A donor in a parabolic dot

The confinement has ω_x = 2, ω_y = 2 and ω_z = 0.25. In effective atomic units and without spin, H = ½p² + 2x² + 2y² + 0.03125z² − 1/r. Enclose E, the lowest level with L_z = m = 2 and odd parity under z → −z, in the 3D continuum.

Bounds, including intermediate ones, are rounded outwards (lower ones down, upper ones up), and each ε up to which W ≥ 0 is proved is rounded down. Gaps and percentages come from the printed numbers.

Expanded, H = H₀ − 1/r with H₀ = ½p² + 2ρ² + 0.03125z², where ρ² = x² + y². Its transverse frequency is 2. Its spectrum in the sector starts at E₀ = 3·2 + 1.5·0.25 = 6.375.

Dropping the harmonic terms leaves the Coulomb level n = 4, so E ≥ −1/32. The tangent 2ρ² ≥ 3.9949 − 1.995/ρ² turns |m| = 2 into 0.1 and n into 2.1, so dropping the well in z, E ≥ 3.8815. Giving 0.048p² to the attraction puts its level n = 4 at −0.03125/0.096. Then H₀ − 0.048p² starts at 6.375·√0.904 ≥ 6.0612. Together, E ≥ 5.7356. From above, the trial function r³ e^(−λr) with nℓ = 4f has ⟨H⟩ = 0.5λ² − 0.25λ + (1935/64)/λ², and λ = 2.9 gives E ≤ 7.0751.

To prove E ≥ ε, show that H − ε has no negative eigenvalue. For a share t of the kinetic energy, write H − ε = [t(p² + λ²)/2 − 1/r] + W. The bracket is diagonal in the Sturmians, which are Coulomb functions with the common exponent λ and ⟨1/r⟩ = 1. Its entries are tλn − 1, with n = radial nodes + ℓ + 1, so only the first few are negative. If W ≥ 0, then W ≥ WP(PWP)⁻¹PW for any projector P (Aronszajn), and with P on a few Sturmians that leaves a finite matrix. For one function φ, with w = ⟨s, Wφ⟩ on each Sturmian s, the determinant changes sign, so that one negative eigenvalue is lifted, if ⟨φ, Wφ⟩ + Σw²/(tλn − 1) < 0. Sturmians left out of a table have w = 0.

Take t = 0.074, λ = 3 and ε = 5.8. Then H₀ − 0.037p² starts at 6.375·√0.926 ≥ 6.1345. That is at least ε + tλ²/2 = 6.133, so W ≥ 0. For the single Sturmian φ with nℓ = 4f,
  Wφ = [11.112/r − 10.3 + 2ρ² + 0.03125z²]φ.
The table has each operator's element between s and φ at λ = 1. By scaling, w is their sum with the weights −10.3/3 ≈ −3.4333, 2/3³ ≈ 0.074074 and 0.03125/3³ ≈ 0.0011574, plus 11.112 for s = φ.
s (nℓ) | overlap | ρ² | z² | w | tλn − 1 | w²/(tλn − 1)
4f | 4 | 60 | 30 | 1.858 | −0.112 | −30.82
5f | −√2 | −45√2 | −45√2/2 | 0.1046 | 0.11 | 0.09947
6f | 0 | 30 | 15 | 2.240 | 0.332 | 15.11
6h | 0 | −12√5 | 12√5 | −1.957 | 0.332 | 11.54
7f | 0 | −√30 | −√30/2 | −0.4089 | 0.554 | 0.3018
7h | 0 | 2√15 | −2√15 | 0.5648 | 0.554 | 0.5758
The last column and ⟨φ, Wφ⟩ = 1.858 add up to −1.3 < 0. That lifts the bracket's only negative entry, so E ≥ 5.8.

Now P takes all Sturmians with n ≤ N. The upper bound is Rayleigh–Ritz's in the same shells, with its own λ, and both are checked in interval arithmetic.
N | functions | λ | t | lower | upper | gap/binding | seconds, given λ
4 | 1 | 3 | 0.074 | 5.80 | 7.1 | 2.8 | 0.02
5 | 2 | 4 | 0.05 | 5.81 | 6.84 | 2.2 | 0.02
6 | 4 | 3.5 | 0.0561 | 5.844 | 6.31 | 1.0 | 0.03
8 | 9 | 3.5 | 0.0523 | 5.882 | 6.07 | 0.41 | 0.03
10 | 16 | 4 | 0.0424 | 5.896 | 5.973 | 0.17 | 0.03
13 | 30 | 4 | 0.0417 | 5.9070 | 5.935 | 0.060 | 0.03
17 | 56 | 4 | 0.04134 | 5.91107 | 5.9148 | 0.0080 | 0.06
23 | 110 | 5 | 0.0295 | 5.911471 | 5.91161 | 3.0e-4 | 0.1
31 | 210 | 5 | 0.0295 | 5.9115029 | 5.91150506 | 4.7e-6 | 0.5
43 | 420 | 6 | 0.021 | 5.911504328 | 5.911504340 | 2.6e-8 | 0.5
The binding energy obeys 0.463495660 ≤ E₀ − E ≤ 0.463495672, and relative gaps use its lower end. The earlier lower bounds fall short of the best upper one by 1280% (free atom), 438% (tangent), 38% (shared kinetic energy) and 24% (one-function projection).

Keeping only the lowest angular momenta, at N = 23 and the same λ, with t searched afresh:
max ℓ | its weight in ψ at N = 43 (uncertified) | lower | upper
3 | 0.5203 | 5.79 | 6.71
5 | 0.2979 | 5.866 | 6.22
7 | 0.1209 | 5.891 | 6.04
9 | 0.0420 | 5.9036 | 5.965
11 | 0.0133 | 5.9083 | 5.934

At N = 23 and λ = 5, a small t leaves more Sturmians with tλn < 1, and a large t makes W ≥ 0 fail sooner:
t | 1/(tλ) | W ≥ 0 is proved up to ε = | lower
0.003 | 66.7 | 6.3279 | none found
0.007 | 28.6 | 6.2651 | none found
0.02 | 10.0 | 6.0609 | 5.9081
0.0295 | 6.78 | 5.9115 | 5.911471
0.058 | 3.45 | 5.4623 | 5.462

The best Ritz function's moments (uncertified), with the first trial's in brackets, are ⟨1/r⟩ ≈ 0.497 (0.725), ⟨ρ²⟩ ≈ 1.48 (1.78) and ⟨z²⟩ ≈ 4.09 (0.892).

Other levels, bounded the same way:
sector | level | lower | upper | level − E ≥ | ≤
m = 0, even in z | 1 | 0.73294 | 0.73300 | −5.17857 | −5.17850
m = 0, odd in z | 1 | 1.79179 | 1.79181 | −4.11972 | −4.11969
m = 1, even in z | 1 | 3.23816 | 3.23817 | −2.67335 | −2.67333

Varying a factor on the confining frequencies:
factor | E₀ | binding at least | at most
0.3 | 1.9125 | 0.26834 | 0.26836
0.7 | 4.4625 | 0.39315 | 0.39316
1 | 6.375 | 0.46349 | 0.46350
1.4 | 8.925 | 0.54231 | 0.54232